Exactly solvable pieces for the mixed-spin (1, 5/2) Heisenberg model on the pendant-spin maple-leaf lattice, J = (1, −1/4, 3/4, 1)

Spins 1 (A sites) and 5/2 (B sites) sit on the infinite maple-leaf lattice with one extra site hanging from every site. Its 2D cell has twelve sites (A1 to A6, B1 to B6), and A6(0,−1) is A6 shifted by (0,−1) cells. Each cell's 21 bonds form four symmetry classes:
class 1, J₁ = 1: A1–A2, A1–A5, A2–A5, A3–A4, A3–A6, A4–A6 (making triangles)
class 2, J₂ = −1/4: A1–A6(0,−1), A2–A3, A4–A5(−1,0) (making dimers)
class 3, J₃ = 3/4: A1–A3(0,−1), A1–A4(1,0), A2–A4, A2–A6(0,−1), A3–A5, A5–A6(1,0) (making hexagons)
class 4, J₄ = 1: A1–B1, A2–B4, A3–B5, A4–B3, A5–B6, A6–B2 (to the pendant sites, making dimers)
H = Σ J Sᵢ·Sⱼ counts each bond once, with ħ = 1. Bound the ground-state energy per site, e.

Decimal bounds are rounded outwards (lower ones down, upper ones up). Gaps and percentages come from the printed numbers.

Let cₖ be the mean of ⟨S·S⟩ over class k. The classes have 1/2, 1/4, 1/2 and 1/2 bonds per site, so e = (1/2)c₁ − (1/16)c₂ + (3/8)c₃ + (1/2)c₄. An operator inequality on a small piece, averaged over its symmetry copies, constrains c₁, c₂, c₃ and c₄ in any state. Minimizing e under such constraints gives a lower bound. A piece's sites are numbered as listed, and a sum of spins shares its letter with its quantum number.

Single bonds allow −2 ≤ c₁, c₂, c₃ ≤ 1 for spins 1 and 1 and −7/2 ≤ c₄ ≤ 5/2 for spins 1 and 5/2, so e ≥ −57/16, with the optimum c = (−2, 1, −2, −7/2).

Stars.
(a) On the two-arm star {A1, A3(0,−1), B1}, K = S₂+S₃ and T = S₁+K give S₁·K = (1/2)T(T+1) − (1/2)K(K+1) − 1, with minimum −9/2 at (K, T) = (7/2, 5/2) (next −7/2 at (5/2, 3/2), then −5/2 at (3/2, 1/2)). Its bonds 1–2 (class 3) and 1–3 (class 4) give c₃ + c₄ ≥ −9/2, which the last optimum's −11/2 violates.
(b) On the three-arm star {A1, A2, A5, B1}, K = S₂+S₃+S₄ and T = S₁+K give S₁·K = (1/2)T(T+1) − (1/2)K(K+1) − 1, with minimum −11/2 at (K, T) = (9/2, 7/2) (next −9/2 at (7/2, 5/2), then −7/2 at (5/2, 3/2)). Its bonds 1–2, 1–3 (class 1) and 1–4 (class 4) give 2c₁ + c₄ ≥ −11/2, which the last optimum's −15/2 violates.
(c) The three-arm star {A1, A3(0,−1), A4(1,0), B1} has the levels of (b). Its bonds 1–2, 1–3 (class 3) and 1–4 (class 4) give 2c₃ + c₄ ≥ −11/2, which the last optimum's −15/2 violates.
By c₂ ≤ 1, (a), (b) and (c), e = (1/16)(−c₂) + (1/8)(c₃ + c₄) + (1/4)(2c₁ + c₄) + (1/8)(2c₃ + c₄) ≥ −1/16 − 9/16 − 11/8 − 11/16 = −43/16, now at c = (−1, 1, −1, −7/2).

Simplices.
(d) On the triangle {A1, A2, A5}, T = S₁+S₂+S₃ gives S₁·S₂ + S₁·S₃ + S₂·S₃ = (1/2)T(T+1) − 3, with minimum −3 at T = 0 (next −2 at 1, then 0 at 2). Its three bonds of class 1 give 3c₁ ≥ −3, which the last optimum's −3 just meets.
They gain nothing, as c = (−1, 1, −1, −7/2) still satisfies both inequalities kept for these pieces. The other is c₁ + c₂ + c₃ ≥ −3, from equal weights on the triangle {A1, A2, A6(0,−1)}.

Complete multipartite pieces gain nothing, as c = (−1, 1, −1, −7/2) still satisfies both inequalities kept for these pieces: 2c₁ + c₂ + c₃ ≥ −6, from equal weights on the square {A1, A2, A5, A6(0,−1)} (opposite corners first); and 2c₁ + 2c₃ ≥ −6, from equal weights on the square {A1, A6(1,0), A5, A4(1,0)} (opposite corners first).

Pieces with weighted inner bonds.
(e) On the tailed triangle {A1, B1, A2, A5}, K = S₃+S₄, L = S₂+K and T = S₁+L give 2S₁·L + S₃·S₄ = T(T+1) − L(L+1) + (1/2)K(K+1) − 4, with minimum −10 at (K, L, T) = (1, 7/2, 5/2) and (2, 9/2, 7/2) (next −9 at (0, 5/2, 3/2)). Its bonds 1–3, 1–4, 3–4 (class 1) and 1–2 (class 4), counted with their weights, give 5c₁ + 2c₄ ≥ −10, which the last optimum's −12 violates.
By c₂ ≤ 1, (a), (c) and (e), e = (1/16)(−c₂) + (9/40)(c₃ + c₄) + (3/40)(2c₃ + c₄) + (1/10)(5c₁ + 2c₄) ≥ −1/16 − 81/80 − 33/80 − 1 = −199/80, now at c = (−3/5, 1, −1, −7/2).

Trial states give upper bounds.
Point the spins in a plane, with A1 at 0°, A2 at 120°, A3 at 60°, A4 at 300°, A5 at 240°, A6 at 180°, B1 at 180°, B2 at 0°, B3 at 120°, B4 at 300°, B5 at 240°, B6 at 60°, and turn them by 240° and 240° per cell along the two axes. Then c₁ = cos 120°, c₂ = cos 60°, c₃ = cos 180° and c₄ = (5/2)cos 180°, so e ≤ −61/32 = −1.90625.
Put A4, A5, B1, B2, B4 and B5 down and A1, A2, A3, A6, B3 and B6 up, reversing with each step along the second axis. Then 4 of 6, 1 of 3, 6 of 6 and 6 of 6 bonds are antiparallel, so c = (−1/3, 1/3, −1, −5/2) and e ≤ −29/16 = −1.8125.
On each antiparallel bond of class 1, 3 or 4, with i up and j down, now apply exp(−2iθ SˣᵢSʸⱼ), and write s = sin θ, u = cos θ. These gates commute, and a partner of spin S shortens a site's mean spin by u^(2S). Summing 2S over a site's partners gives m = 11 (A1, A2, A3, A6), 13 (A4, A5) and 2 (B1, B2, B3, B4, B5, B6). With g = uᵐ⁻¹, a gated bond's ⟨S·S⟩ is multiplied by gᵢgⱼ + s(gᵢ + gⱼ), and any other's by u^(2S) for each partner that its ends don't share:
  c₁ = (1/3)u¹⁸ − (2/3)u²² − (2/3)su¹⁰ − (2/3)su¹²
  c₂ = (1/3)u¹⁴ + (1/3)u¹⁸ − (1/3)u²²
  c₃ = −(1/3)u²⁰ − (2/3)u²² − (4/3)su¹⁰ − (2/3)su¹²
  c₄ = −(5/3)u¹¹ − (5/6)u¹³ − (5/2)su − (5/3)su¹⁰ − (5/6)su¹²
At s = 0.13, c ≈ (−0.4246, 0.3054, −1.0712, −2.8825) and e ≤ −2.0743.
Or isolate the bonds {A1, B1}, {A2, B4}, {A3, B5}, {A4, B3}, {A5, B6} and {A6, B2}, repeated in every cell. Rotation-averaged ground states make all other bonds vanish. So e ≤ (−6 × 7/2)/12 = −7/4 = −1.75.

Each row keeps the pieces above it, except in the last column. Gaps run from the exact fractions above to the −2.0743 of the gated state, relative to its magnitude.
pieces added | inequalities kept for these pieces (the strongest for each left side) | e ≥ | gap | e ≥ from these and single bonds
single bonds | 8 | −3.5625 | 72% | −3.5625
stars | 28 | −2.6875 | 30% | −2.6875
simplices | 2 | −2.6875 | 30% | −3.0625
complete multipartite pieces | 2 | −2.6875 | 30% | −3.1875
pieces with weighted inner bonds | 200 | −2.4875 | 20% | −2.4875
The last column also rests on:
  5c₁ + 4c₃ + 2c₄ ≥ −14, from weights 2 (1–2, 1–3, 1–4, 1–5, 1–6) and 1 (5–6) on the 6-site piece {A1, A3(0,−1), A4(1,0), B1, A2, A5}
  for simplices, e = (1/16)(−c₂) + (3/8)c₃ + (1/2)c₄ + (1/6)(3c₁) ≥ −1/16 − 3/4 − 7/4 − 1/2 = −49/16
  for complete multipartite pieces, e = (1/8)c₁ + (1/16)(−c₂) + (1/2)c₄ + (3/16)(2c₁ + 2c₃) ≥ −1/4 − 1/16 − 7/4 − 9/8 = −51/16
  for pieces with weighted inner bonds, e = (1/16)(−c₂) + (3/10)c₄ + (1/160)(5c₁ + 2c₄) + (3/32)(5c₁ + 4c₃ + 2c₄) ≥ −1/16 − 21/20 − 1/16 − 21/16 = −199/80
Of the inequalities kept in all rows together, 223 aren't printed above, as no bound in the table needs them.

So −2.4875 ≤ e ≤ −2.0743. The gated state leaves slack 0.6946 in c₂ ≤ 1, 0.5463 in (a), 0.4751 in (c) and 2.1120 in (e). Multiplied by 1/16, 9/40, 3/40 and 1/10, that is 11%, 30%, 9% and 51% of the gap of 0.4132 (101% in all, owing to rounding). With e ≤ −2.0743, single bonds and the lettered inequalities force −1.000 ≤ c₁ ≤ 0.227; −1.982 ≤ c₃ ≤ 0.102; c₄ ≤ −1.537.